Local energies for Rydberg atoms with blockade on a hexagon

The bonds ⟨ij⟩ are 1–2, 1–6, 2–3, 3–4, 4–5, 5–6. Each atom is 0 or 1 (excited, at energy δ), and bonded atoms are never both excited. Each allowed flip has amplitude −g. Enclose the lowest eigenvalue E₀ for
  (a) g = 3; δ = −4
  (b) g = 1; δ = −1
  (c) g = 1; δ = 1

Bounds are rounded outwards (lower ones down, upper ones up). Percentages come from the rounded numbers as printed.

(a) No off-diagonal element is positive, so by Perron–Frobenius some ground state is nonnegative and has every symmetry. Up to the site permutations (1 2 3 4 5 6) and (1 3)(4 6), the amplitudes (with their weights) are ψ₁ on 000000 (1), ψ₂ on 100000 (6), ψ₃ on 101000 (6), ψ₄ on 100100 (3), ψ₅ on 101010 (2). The weight w counts the configurations that share an amplitude. H is symmetric for the squared norm Σ wψ², and ⟨H⟩ = Σ wψ(Hψ)/Σ wψ². On the amplitudes, H acts as
  (Hψ)₁ = −18ψ₂
  (Hψ)₂ = −3ψ₁ − 4ψ₂ − 6ψ₃ − 3ψ₄
  (Hψ)₃ = −6ψ₂ − 8ψ₃ − 3ψ₅
  (Hψ)₄ = −6ψ₂ − 8ψ₄
  (Hψ)₅ = −9ψ₃ − 12ψ₅
The row sums are −18, −16, −17, −14, −21, so E₀ ≥ −21 (Gershgorin).

For any positive ψ, the lowest level is a weighted average of the entry-by-entry ratios Hψ/ψ, as the overlap of ψ with that nonnegative ground state shows. So the least ratio is a lower bound (Barta), while ⟨H⟩ is an upper bound. ψ = (3, 3, 4, 2, 6) gives Hψ = (−54, −51, −68, −34, −108), with ratios −18, −17, −17, −17, −18. The least gives E₀ ≥ −18, and ⟨H⟩ = (−162 − 918 − 1632 − 204 − 1296)/(9 + 54 + 96 + 12 + 72) = −52/3 ≤ −17.3333.

ψ = (10, 9, 12, 6, 20) gives Hψ = (−162, −156, −210, −102, −348), with ratios of about −16.2, −17.33, −17.5, −17, −17.4. The least gives E₀ ≥ −35/2 = −17.5, and ⟨H⟩ = (−1620 − 8424 − 15120 − 1836 − 13920)/(100 + 486 + 864 + 108 + 800) = −6820/393 ≤ −17.3536.

ψ = (29, 28, 39, 18, 66) gives Hψ = (−504, −487, −678, −312, −1143), with ratios of about −17.38, −17.39, −17.38, −17.33, −17.32. The least gives E₀ ≥ −487/28 ≥ −17.3929, and ⟨H⟩ = (−14616 − 81816 − 158652 − 16848 − 150876)/(841 + 4704 + 9126 + 972 + 8712) ≤ −17.3602.

Hence −17.3929 ≤ E₀ ≤ −17.3602, a gap of 0.61% of the trial energy's depth below the best unsymmetrized configuration (at −12). Numerically (uncertified) E₀ ≈ −17.3604, so the lower bound has over 99% of the slack.

(b) Now
  (Hψ)₁ = −6ψ₂
  (Hψ)₂ = −ψ₁ − ψ₂ − 2ψ₃ − ψ₄
  (Hψ)₃ = −2ψ₂ − 2ψ₃ − ψ₅
  (Hψ)₄ = −2ψ₂ − 2ψ₄
  (Hψ)₅ = −3ψ₃ − 3ψ₅
The row sums are −6, −5, −5, −4, −6, so E₀ ≥ −6.

ψ = (4, 3, 3, 2, 4) gives Hψ = (−18, −15, −16, −10, −21), with ratios of about −4.5, −5, −5.33, −5, −5.25. The least gives E₀ ≥ −16/3 ≥ −5.3334, and ⟨H⟩ = (−72 − 270 − 288 − 60 − 168)/(16 + 54 + 54 + 12 + 32) = −143/28 ≤ −5.1071.

ψ = (7, 6, 7, 4, 10) gives Hψ = (−36, −31, −36, −20, −51), with ratios of about −5.14, −5.17, −5.14, −5, −5.1. The least gives E₀ ≥ −31/6 ≥ −5.1667, and ⟨H⟩ = (−252 − 1116 − 1512 − 240 − 1020)/(49 + 216 + 294 + 48 + 200) = −1380/269 ≤ −5.1301.

ψ = (53, 45, 52, 29, 73) gives Hψ = (−270, −231, −267, −148, −375), with ratios of about −5.09, −5.13, −5.13, −5.10, −5.14. The least gives E₀ ≥ −375/73 ≥ −5.1370, and ⟨H⟩ = (−14310 − 62370 − 83304 − 12876 − 54750)/(2809 + 12150 + 16224 + 2523 + 10658) ≤ −5.1305.

Hence −5.1370 ≤ E₀ ≤ −5.1305, a gap of 0.31% of the trial energy's depth below the best unsymmetrized configuration (at −3). Numerically E₀ ≈ −5.13056, so the lower bound has over 99% of the slack.

(c) Now
  (Hψ)₁ = −6ψ₂
  (Hψ)₂ = −ψ₁ + ψ₂ − 2ψ₃ − ψ₄
  (Hψ)₃ = −2ψ₂ + 2ψ₃ − ψ₅
  (Hψ)₄ = −2ψ₂ + 2ψ₄
  (Hψ)₅ = −3ψ₃ + 3ψ₅
The row sums are −6, −3, −1, 0, 0, so E₀ ≥ −6.

ψ = (4, 2, 1, 1, 1) gives Hψ = (−12, −5, −3, −2, 0), with ratios −3, −2.5, −3, −2, 0. The least gives E₀ ≥ −3, and ⟨H⟩ = (−48 − 60 − 18 − 6)/(16 + 24 + 6 + 3 + 2) = −44/17 ≤ −2.5882.

ψ = (18, 8, 4, 4, 3) gives Hψ = (−48, −22, −11, −8, −3), with ratios of about −2.67, −2.75, −2.75, −2, −1. The least gives E₀ ≥ −11/4 = −2.75, and ⟨H⟩ = (−864 − 1056 − 264 − 96 − 18)/(324 + 384 + 96 + 48 + 18) = −383/145 ≤ −2.6413.

ψ = (79, 35, 17, 15, 9) gives Hψ = (−210, −93, −45, −40, −24), with ratios of about −2.66, −2.66, −2.65, −2.67, −2.67. The least gives E₀ ≥ −8/3 ≥ −2.6667, and ⟨H⟩ = (−16590 − 19530 − 4590 − 1800 − 432)/(6241 + 7350 + 1734 + 675 + 162) ≤ −2.6569.

Hence −2.6667 ≤ E₀ ≤ −2.6569, a gap of 0.37% of the trial energy's depth below the best unsymmetrized configuration (at 0). Numerically E₀ ≈ −2.65698, so the lower bound has over 99% of the slack.